Weighted cluster bounds for the t–J–V model on the square lattice with flux π at n = 3/4

Spin-½ electrons move on an infinite two-dimensional lattice with sites A and B in each cell, and the operators c are projected so that no site is doubly occupied. Each cell's bonds, with the far end's cell offset in brackets, are of two types:
  α: A–B, B–A(1,0), with t = 1
  β: A–A(0,1), with t = 1; B–B(0,1), with t = −1
Each site has four bonds.

  H = Σ_bonds [−t T_ij + V n_i n_j + J(S_i·S_j − (1/4) n_i n_j)],

with T_ij = Σ_σ (c†_iσ c_jσ + h.c.), n_i = n_i↑ + n_i↓ and S_i the spin at i. Here V = 2 and J = 0.3. There are n = 3/4 electrons per site, or 3/2 per cell, and e is the ground-state energy per site. How well do clusters of 2 to 10 sites bound e from below?

Bounds are rounded outwards (lower ones down, upper ones up), and a tiny safety margin can shift even round values. Unless stated otherwise, gaps and percentages come from the printed numbers.

Single bonds. Sharing each site's terms equally among its bonds writes H − μ Σ n_i, with μ = 10.8, as a sum of two-site operators h.
  α, 2 per cell: h = −T_12 + 0.3 S_1·S_2 + 1.925 n_1 n_2 − 2.7(n_1 + n_2). With N = 0 to 2 electrons the lowest levels are 0, −3.7 and −3.7.
  β, 2 per cell: the same h as α.
A cell has ⟨Σ n_i⟩ = 1.5, so e ≥ [2 × (−3.7) + 2 × (−3.7) + 10.8 × 1.5]/2 = 0.7000.

Upper bounds come from trial states. Uncorrelated sites, filled at random, have energy 693/320. A Fermi sea with one fixed spin direction on each site in a doubled cell (a net spin of 0.12 per site, densities that differ by up to 0.45 on equivalent sites) gives e ≤ 1.5270. Separate strips holding 7/8 of the bonds, in matrix-product states of bond dimension 120, give e ≤ 1.3635. A gap is the distance from a lower bound to 1.3635, relative to the energy 693/320 − 1.3635 ≈ 0.8021 gained over the uncorrelated sites.

Anderson's clusters. Averaging a ground state over the lattice's symmetries keeps its energy and gives equivalent terms equal means. All sites are equivalent. Symmetries may change signs of c, so within a type a hopping on a bond of opposite t counts with a minus sign. So if a cluster operator h has the same total coefficient, for each type of term, as one cell of H − μ Σ n_i, then 2e − 1.5μ = ⟨h⟩, which is at least the lowest level λ of h over all sectors of particle number and Sᶻ. Each bound has its own best μ, and a cluster's means refer to a mixture of the lowest states of h with the right density. The table gives the lower bound on e when each total is shared equally, and when the shares are optimized. Sites are named by position, so B10 is site B of cell (1,0).
row | sites | shape | bonds | largest sector | equal weights | optimized | gap | seconds
(a) | A00 B00 A01 | path | 1α 1β | 6 | 0.2874 | 0.7374 | 78% | <0.1
(b) | A00 B00 A01 B01 | 4-ring | 2α 2β | 12 | 0.8794 | 0.8794 | 60% | <0.1
(c) | A00 B00 B01 A10 | star | 2α 1β | 12 | −0.5751 | 0.8155 | 68% | <0.1
(d) | A00 B00 A01 B01 A02 | 4-ring, one dangling site | 2α 3β | 30 | 0.5796 | 0.9716 | 49% | 0.1
(e) | B00 A01 B01 B02 A11 | star | 2α 2β | 30 | −0.3914 | 0.9943 | 46% | <0.1
(f) | A00 B00 A01 B01 A02 B02 | two 4-rings | 3α 4β | 90 | 0.9310 | 1.0295 | 42% | 0.1
(g) | A00 B00 A01 B01 B02 A11 | 4-ring, two dangling sites | 3α 3β | 90 | 0.2152 | 1.0567 | 38% | 0.3
(h) | A00 B00 A01 B01 A02 B02 A11 | two 4-rings, one dangling site | 4α 4β | 210 | 0.6049 | 1.0880 | 34% | 0.4
(i) | A00 B00 A01 B01 A02 B02 A10 A11 | three 4-rings | 5α 5β | 560 | 0.8229 | 1.1007 | 33% | 2
(j) | B00 A01 B01 A02 B02 B03 A11 A12 | two 4-rings, two dangling sites | 4α 5β | 560 | 0.2792 | 1.1139 | 31% | 0.7
(k) | A00 B00 A01 B01 A02 B02 A10 A11 A12 | four 4-rings | 6α 6β | 1680 | 0.9713 | 1.1292 | 29% | 1
(l) | A00 B00 A01 B01 A02 B02 B03 A11 A12 | three 4-rings, one dangling site | 5α 6β | 1680 | 0.6122 | 1.1270 | 29% | 6
(m) | A00 B00 A01 B01 A02 B02 B03 A10 A11 A12 | four 4-rings, one dangling site | 6α 7β | 4200 | 0.7522 | 1.1452 | 27% | 10
(n) | B00 A01 B01 A02 B02 B03 A10 A11 B11 A12 | three 4-rings, two dangling sites | 6α 6β | 4200 | 0.4756 | 1.1447 | 27% | 28
With equal weights (c), (d), (e), (g), (h), (i), (j), (l), (m) and (n) each lose to some smaller cluster. Optimized, (d) with 5 sites beats every equal-weight row. At equal size, optimized (e) beats (d), (g) beats (f) and (j) beats (i) despite having fewer bonds.

Number the sites as listed, from 1. Row (a) has bonds α 12, β 13. Its optimized weights, at μ = 11.25, round to
  h = −2 T_12 − 2 T_13 + 0.6 S_1·S_2 + 0.6 S_1·S_3 + 3.85 n_1 n_2 + 3.85 n_1 n_3 − 11.1 n_1 − 5.7 n_2 − 5.7 n_3.
With 0, 1, 2, … electrons the lowest levels are about 0.00, −12.31, −15.400, −15.400. The proved minimum gives e ≥ [−15.4001 + 11.25 × 1.5]/2 ≥ 0.7374.

Row (f) has bonds α 12 34 56, β 13 24 35 46. Its optimized weights, at μ = 8.98, round to
  h = −1.09(T_12 + T_56)/2 − 0.91 T_34 − (T_13 + T_35)/2 + (T_24 + T_46)/2 + 0.37(S_1·S_2 + S_5·S_6)/2 + 0.23 S_3·S_4 + 0.3(S_1·S_3 + S_3·S_5)/2 + 0.3(S_2·S_4 + S_4·S_6)/2 + 1.35(n_1 n_2 + n_5 n_6)/2 + 2.5 n_3 n_4 + 1.93(n_1 n_3 + n_3 n_5)/2 + 1.92(n_2 n_4 + n_4 n_6)/2 − 3.96(n_1 + n_5)/2 − 3.96(n_2 + n_6)/2 − 5.02 n_3 − 5.02 n_4.
The levels are about 0.00, −6.04, −8.75, −10.70, −11.412, −11.410, −10.81. The proved minimum gives e ≥ [−11.4120 + 8.98 × 1.5]/2 = 1.0290. A separate certificate, not shown, has less rounded coefficients, and its own minimum over all particle numbers gives 1.0295.

Row (g) has bonds α 12 34 46, β 13 24 45. Its optimized weights, at μ = 8.66, round to
  h = −0.41 T_12 − 0.94 T_34 − 0.65 T_46 − 0.41 T_13 + 0.94 T_24 + 0.65 T_45 + 0.03 S_1·S_2 + 0.29 S_3·S_4 + 0.28 S_4·S_6 + 0.03 S_1·S_3 + 0.29 S_2·S_4 + 0.28 S_4·S_5 + 0.76 n_1 n_2 + 1.78 n_3 n_4 + 1.31 n_4 n_6 + 0.76 n_1 n_3 + 1.78 n_2 n_4 + 1.31 n_4 n_5 − 1.85 n_1 − 2.84 n_2 − 2.84 n_3 − 7.33 n_4 − 1.23 n_5 − 1.23 n_6.
The levels are about 0.00, −7.81, −9.97, −10.78, −10.874, −10.882, −10.07. The proved minimum gives e ≥ [−10.8824 + 8.66 × 1.5]/2 = 1.0538. A separate certificate with less rounded coefficients gives 1.0567.

Row (k) has bonds α 12 27 34 48 56 69, β 13 24 35 46 78 89. In its certificate, at μ = 8.32, h is the sum over rows of the coefficient times the average of the operators.
operators | equal share | mean at equal shares (uncertified) | optimized coefficient, rounded
T_ij on α bonds, total −2:
  T_12, T_27, T_56, T_69 | 2/3 | 0.33 | −0.88
  T_34, T_48 | 1/3 | 0.47 | −1.12
T_ij on β bonds, total −2:
  T_13, T_35, T_78, T_89 | 2/3 | 0.33 | −0.88
  −T_24, −T_46 | 1/3 | 0.47 | −1.12
S_i·S_j on α bonds, total 0.6:
  S_1·S_2, S_2·S_7, S_5·S_6, S_6·S_9 | 2/3 | −0.21 | 0.44
  S_3·S_4, S_4·S_8 | 1/3 | −0.003 | 0.16
n_i n_j on α bonds, total 3.85:
  n_1 n_2, n_2 n_7, n_5 n_6, n_6 n_9 | 2/3 | 0.57 | 1.66
  n_3 n_4, n_4 n_8 | 1/3 | 0.27 | 2.19
S_i·S_j on β bonds, total 0.6:
  S_1·S_3, S_3·S_5, S_7·S_8, S_8·S_9 | 2/3 | −0.21 | 0.44
  S_2·S_4, S_4·S_6 | 1/3 | −0.003 | 0.16
n_i n_j on β bonds, total 3.85:
  n_1 n_3, n_3 n_5, n_7 n_8, n_8 n_9 | 2/3 | 0.57 | 1.66
  n_2 n_4, n_4 n_6 | 1/3 | 0.27 | 2.19
n_i, total −16.64:
  n_1, n_5, n_7, n_9 | 4/9 | 0.87 | −3.37
  n_2, n_6 | 2/9 | 0.69 | −4.12
  n_3, n_8 | 2/9 | 0.69 | −4.11
  n_4 | 1/9 | 0.50 | −5.04
The levels are about 0.00, −5.41, −6.83, −8.17, −9.58, −9.93, −10.222, −10.222, −10.11, −9.42. The proved minimum gives e ≥ [−10.2223 + 8.32 × 1.5]/2 ≥ 1.1288. A separate certificate with less rounded coefficients gives 1.1292. Equal weights let ⟨n_1⟩ exceed ⟨n_4⟩ by 0.37, and the optimum brings both to about 0.75.

Reweighting (k) gains 0.1579, or 40% of its gap at equal weights. By the unrounded bounds of separate runs, reweighting only n_i gives 85% of that gain, only n_i n_j gives 43%, only T_ij gives 17% and only S_i·S_j gives 2%. Reweighting all but n_i gives 53%, all but n_i n_j gives 98%, all but T_ij gives 93% and all but S_i·S_j gives over 99%.

The gap 0.2343 of (k) splits among the terms of H by the difference of their uncertified means (each T as on the first bond of its type):
term | coefficient per site | mean in the bound | in the best trial state | part of the gap
T_ij on α bonds | −1 | 0.390 | 0.331 | 0.059
T_ij on β bonds | −1 | 0.390 | 0.278 | 0.112
S_i·S_j on α bonds | 0.3 | −0.140 | −0.071 | 0.021
n_i n_j on α bonds | 1.925 | 0.518 | 0.523 | 0.010
S_i·S_j on β bonds | 0.3 | −0.140 | −0.105 | 0.011
n_i n_j on β bonds | 1.925 | 0.518 | 0.529 | 0.021

Result: 1.1452 ≤ e ≤ 1.3635, a gap of 27%. The lower bound comes from row (m), by a separate certificate that is not shown. The best mean-field energy found, 1.5270, is too high by 0.1635 to 0.3818.